Consistent marginals for the spin-1 XXZ J₁–J₂ chain with rhombic anisotropy and a field along z

Each site n ∈ ℤ has a spin Sₙ of length 1 (ħ = 1), and

H = Σₙ [SˣₙSˣₙ₊₁ + SʸₙSʸₙ₊₁ + 0.25 SᶻₙSᶻₙ₊₁ + 2 (SˣₙSˣₙ₊₂ + SʸₙSʸₙ₊₂) + 0.5 SᶻₙSᶻₙ₊₂ − 0.1 [(Sˣₙ)² − (Sʸₙ)²] − 0.5 Sᶻₙ].

Bound the ground-state energy per site, e, by requiring a cluster's density matrix to look translation invariant.

Gaps and percentages come from the printed, rounded numbers.

On S₁S₂S₃, sharing each term equally among its copies gives

K = (1/2) (Sˣ₁Sˣ₂ + Sʸ₁Sʸ₂ + Sˣ₂Sˣ₃ + Sʸ₂Sʸ₃ + Sᶻ₁Sᶻ₃) + (1/8) (Sᶻ₁Sᶻ₂ + Sᶻ₂Sᶻ₃) + 2 (Sˣ₁Sˣ₃ + Sʸ₁Sʸ₃) − (1/30) [(Sˣ₁)² − (Sʸ₁)² + (Sˣ₂)² − (Sʸ₂)² + (Sˣ₃)² − (Sʸ₃)²] − (1/6) (Sᶻ₁ + Sᶻ₂ + Sᶻ₃),

whose translates add up to H. The sectors of K begin at −3.2625 for even parity of the number of steps down from all spins up and −3.095 for odd. So e ≥ −3.263 (bounds are verified and rounded outwards). Averaged over translations, the true state has the same reduced density matrix (marginal) on S₁S₂ and S₂S₃, and minimizing ⟨K⟩ under that condition raises the bound to −3.095. To see what matters, each row below requires one more operator to have the same mean on all its copies in the cluster. Each was picked for its gain and simplicity, from up to 13 tried at that step.

operator | copies' means in the previous optimal density matrix | e ≥ | part of the full gain so far
Sᶻₙ | 0.0003, 0.98, 0.0003 | −3.126 | 82%
(Sˣₙ)² − (Sʸₙ)² | 0.02, 1.00, 0.02 | −3.096 | 99%

The multipliers of these conditions add terms that cancel between translates. Rounded, they give the certificate

K′ = 0.5 (Sˣ₁Sˣ₂ + Sʸ₁Sʸ₂) + 0.5 (Sˣ₂Sˣ₃ + Sʸ₂Sʸ₃) + 0.125 Sᶻ₁Sᶻ₂ + 0.125 Sᶻ₂Sᶻ₃ + 2 (Sˣ₁Sˣ₃ + Sʸ₁Sʸ₃) + 0.5 Sᶻ₁Sᶻ₃ − 0.05 [(Sˣ₁)² − (Sʸ₁)²] − 0.05 [(Sˣ₃)² − (Sʸ₃)²] − 0.25 Sᶻ₁ − 0.25 Sᶻ₃.

The sectors of K′ begin at −3.094 for even parity and −3.09604 for odd. So e ≥ −3.097. The last row's −3.096 uses the multipliers before rounding, and the full −3.095 uses all the conditions, in separate certificates.

Matrix-product states of bond dimension χ give e ≤ −2.226 (χ = 2), −2.364 (χ = 4), −2.380 (χ = 8), −2.385 (χ = 16) and −2.386 (χ = 32). The best product state found has −2.086, so the correlation energy is about 0.300. The table's three lower bounds impose no condition, equal means for the terms of H, and equal marginals. The gap from the third to −2.386 is given relative to the correlation energy.

cluster | states | no condition | terms of H | marginals | gap | time
S₁S₂S₃ | 27 | −3.263 | −3.096 | −3.095 | 236% | 0.04 s
S₁…S₄ | 81 | −3.203 | −3.094 | −3.092 | 235% | 0.07 s
S₁…S₅ | 243 | −2.783 | −2.610 | −2.557 | 57% | 2 s

Hence −2.557 ≤ e ≤ −2.386. The lower bound comes from the marginals on S₁…S₅, by a separate certificate that is not printed. On S₁…S₅, operators outside H close 24% of the gap left at −2.610.

uncertified mean | optimum on 3 spins | on 5 | trial state
SˣₙSˣₙ₊₁ + SʸₙSʸₙ₊₁ | −0.008 | −0.017 | −0.045
SᶻₙSᶻₙ₊₁ | −0.0003 | −0.011 | −0.009
SˣₙSˣₙ₊₂ + SʸₙSʸₙ₊₂ | −1.407 | −1.201 | −1.093
SᶻₙSᶻₙ₊₂ | −0.538 | −0.236 | −0.195
(Sˣₙ)² − (Sʸₙ)² | 0.031 | 0.049 | 0.205
Sᶻₙ | 0.0001 | 0.025 | 0.071

The optimum has entropy 1.53 bits on S₁S₂S₃ but 3.07 on S₁S₂, a drop that no translation-invariant state can have. On S₁…S₅ the drop is 1.1 bits.

With coefficient g on O = Sᶻₙ, equal marginals within S₁…S₄ and freshly optimized trial states with χ ≤ 16 give:

g | e ≥ | e ≤ | product state | gap | ⟨O⟩ at the optimum | in the trial state
−0.25 | −3.092 | −2.372 | −2.070 | 238% | 0.0001 | 0.035
−0.5 | −3.092 | −2.385 | −2.086 | 236% | 0.0001 | 0.071
−0.75 | −3.092 | −2.407 | −2.114 | 234% | 0.0002 | 0.108
−1 | −3.092 | −2.439 | −2.153 | 228% | 0.0003 | 0.145
−1.5 | −3.092 | −2.530 | −2.264 | 211% | 0.001 | 0.220